Superlattice of three kinds of layer, with ε₁, ε₂, ε₃, ε₄, ε₅, ε₆ and ε₇

An infinite stack has layers of kinds A, B and C. A bracket is 1 if the layers that end at i match it, forwards or backwards, and 0 otherwise, where a dot matches any layer. The energy is the sum over i of w = ε₁[B] + ε₂[C] + ε₃[AB] + ε₄[AC] + ε₅[BC] + ε₆[A.A] + ε₇[A.B]. Bound the least energy per layer, E₀, over all sequences, for (ε₁, ε₂, ε₃, ε₄, ε₅, ε₆, ε₇) = (3, 1, −2, −2, −2, 2, −2), (−3, 2, −2, 2, −2, 2, −1) and (8, 4, 2, −4, −4, −3, 3).

A sequence is a walk v → v′ on 9 states, the last two symbols, and w(x) is the cost of appending x. For any function u, u(v′) − u(v) telescopes, so E₀ ≥ min [w + u(v′) − u(v)] over all steps. Any cycle's mean cost is an upper bound, and the best u reaches the minimum mean cycle.

For (3, 1, −2, −2, −2, 2, −2), no step is cheaper than appending A to BB, so E₀ ≥ −2 − 2 = −4. Howard's policy iteration chooses one step p from each state, at first the cheapest. It keeps the best cycle, reroutes the states that miss it, and solves u(v) = w − (cycle mean) + u(v′) along p. The next round takes the steps of least w + u(v′). The table gives each round's p, after rerouting, and its u.

v | w(A) | w(B) | w(C) | p₁ | u₁ | p₂ | u₂
AA | 2 | −1 | −1 | B | 0 | B | 0
AB | 0 | 1 | −1 | C | −5/7 | C | −3/4
AC | 0 | −1 | 1 | B | 1/7 | B | 0
BA | −2 | 1 | −1 | A | −2/7 | A | −1/4
BB | −4 | 3 | −1 | A | −18/7 | A | −5/2
BC | −4 | 1 | 1 | A | −10/7 | A | −3/2
CA | 0 | 1 | −1 | C | 6/7 | C | 3/4
CB | −2 | 3 | −1 | A | −4/7 | C | −3/4
CC | −2 | 1 | 1 | A | 4/7 | A | 1/2

Gaps are relative to the full range of the energy per layer, from the minimum to the maximum mean cycle, 19/4.
Round 1: repeating (BCACBAA) gives E₀ ≤ −12/7. The worst step, CB → BC, gives E₀ ≥ −1 − 10/7 + 4/7 = −13/7, a gap of 3.0%.
Round 2: repeating (BCAC) gives E₀ ≤ −7/4. Take u = u₂. Then no excess Δ = w + u(v′) − u(v) + 7/4 is negative:

v | u | Δ(A) | Δ(B) | Δ(C)
AA | 0 | 15/4 | 0 | 3/4
AB | −3/4 | 9/4 | 1 | 0
AC | 0 | 5/2 | 0 | 13/4
BA | −1/4 | 0 | 9/4 | 1
BB | −5/2 | 0 | 19/4 | 7/4
BC | −3/2 | 0 | 7/2 | 19/4
CA | 3/4 | 1 | 5/4 | 0
CB | −3/4 | 1/4 | 3 | 0
CC | 1/2 | 0 | 3/2 | 11/4

Δ vanishes along BC → CA → AC → CB → BC, which repeats (ACBC), so E₀ = (ε₁ + 2ε₂ + 2ε₄ + 2ε₅ + 2ε₇)/4 = −7/4. No other cycle ties. A cheapest fault, …(ACBC) ACBAABC (ACBC)…, pays 1/4 on CB → BA. Now vary ε₃ alone. As E₀ is concave, certificates at the crossings and limits (not shown) prove the whole table.

a ground state | E₀ | range
(AB) | (5 + 2ε₃)/2 | ε₃ ≤ −13/2
(AAB) | (1 + 2ε₃)/3 | −13/2 ≤ ε₃ ≤ −5
(AABB) | (ε₃ − 1)/2 | −5 ≤ ε₃ ≤ −3
(AABCACB) | (2ε₃ − 8)/7 | −3 ≤ ε₃ ≤ −17/8
(ACBC) | −7/4 | ε₃ ≥ −17/8

For (−3, 2, −2, 2, −2, 2, −1), no step is cheaper than appending B to AA, so E₀ ≥ −3 − 2 − 1 = −6.

v | w(A) | w(B) | w(C) | p₁ | u₁
AA | 2 | −6 | 4 | B | −2
AB | 0 | −4 | 0 | B | 0
AC | 4 | −6 | 2 | B | −1
BA | −1 | −5 | 4 | B | −1
BB | −3 | −3 | 0 | A | 0
BC | 1 | −5 | 2 | B | 0
CA | 0 | −5 | 4 | B | −1
CB | −2 | −3 | 0 | B | 1
CC | 2 | −5 | 2 | B | 0

Round 1: repeating (BAB) gives E₀ ≤ −4. Take u = u₁. Then no excess Δ = w + u(v′) − u(v) + 4 is negative:

v | u | Δ(A) | Δ(B) | Δ(C)
AA | −2 | 6 | 0 | 9
AB | 0 | 3 | 0 | 4
AC | −1 | 8 | 0 | 7
BA | −1 | 2 | 0 | 8
BB | 0 | 0 | 1 | 4
BC | 0 | 4 | 0 | 6
CA | −1 | 3 | 0 | 8
CB | 1 | 0 | 0 | 3
CC | 0 | 5 | 0 | 6

Δ vanishes along BB → BA → AB → BB, which repeats (ABB), so E₀ = (2ε₁ + 2ε₃ + 2ε₇)/3 = −4. No other cycle ties. A cheapest fault, …(ABB) B (ABB)…, pays 1 on BB → BB. Now vary ε₇ alone.

a ground state | E₀ | range
(AABB) | (2ε₇ − 5)/2 | ε₇ ≤ −5/2
(ABB) | (2ε₇ − 10)/3 | −5/2 ≤ ε₇ ≤ 1/2
(B) | −3 | ε₇ ≥ 1/2

For (8, 4, 2, −4, −4, −3, 3), no step is cheaper than appending A to AC, so E₀ ≥ −4 − 3 = −7.

v | w(A) | w(B) | w(C) | p₁ | u₁ | p₂ | u₂
AA | −3 | 13 | 0 | A | 0 | C | 7/2
AB | −1 | 11 | 0 | A | 4 | A | 6
AC | −7 | 7 | 4 | A | −1 | A | 0
BA | 3 | 10 | 0 | C | 2 | C | 7/2
BB | 5 | 8 | 0 | C | 8 | C | 19/2
BC | −1 | 4 | 4 | A | 5 | A | 6
CA | 0 | 10 | 0 | A | 3 | C | 7/2
CB | 2 | 8 | 0 | C | 8 | A | 9
CC | −4 | 4 | 4 | A | 2 | A | 3

Gaps are relative to the full range, 73/6.
Round 1: repeating (A) gives E₀ ≤ −3. A worst step, CA → AC, gives E₀ ≥ −1 − 3 = −4, a gap of 8.2%.
Round 2: repeating (AC) gives E₀ ≤ −7/2. Take u = u₂. Then no excess Δ = w + u(v′) − u(v) + 7/2 is negative:

v | u | Δ(A) | Δ(B) | Δ(C)
AA | 7/2 | 1/2 | 19 | 0
AB | 6 | 0 | 18 | 7/2
AC | 0 | 0 | 39/2 | 21/2
BA | 7/2 | 13/2 | 16 | 0
BB | 19/2 | 5/2 | 23/2 | 0
BC | 6 | 0 | 21/2 | 9/2
CA | 7/2 | 7/2 | 16 | 0
CB | 9 | 0 | 12 | 1/2
CC | 3 | 0 | 27/2 | 15/2

Δ vanishes along AC → CA → AC, which repeats (AC), so E₀ = (ε₂ + 2ε₄ + ε₆)/2 = −7/2. No other cycle ties. A cheapest fault, …(AC) AAC (AC)…, pays 7/2 on CA → AA. Now vary ε₂ alone.

a ground state | E₀ | range
(C) | ε₂ | ε₂ ≤ −11
(AC) | (ε₂ − 11)/2 | −11 ≤ ε₂ ≤ 5
(A) | −3 | ε₂ ≥ 5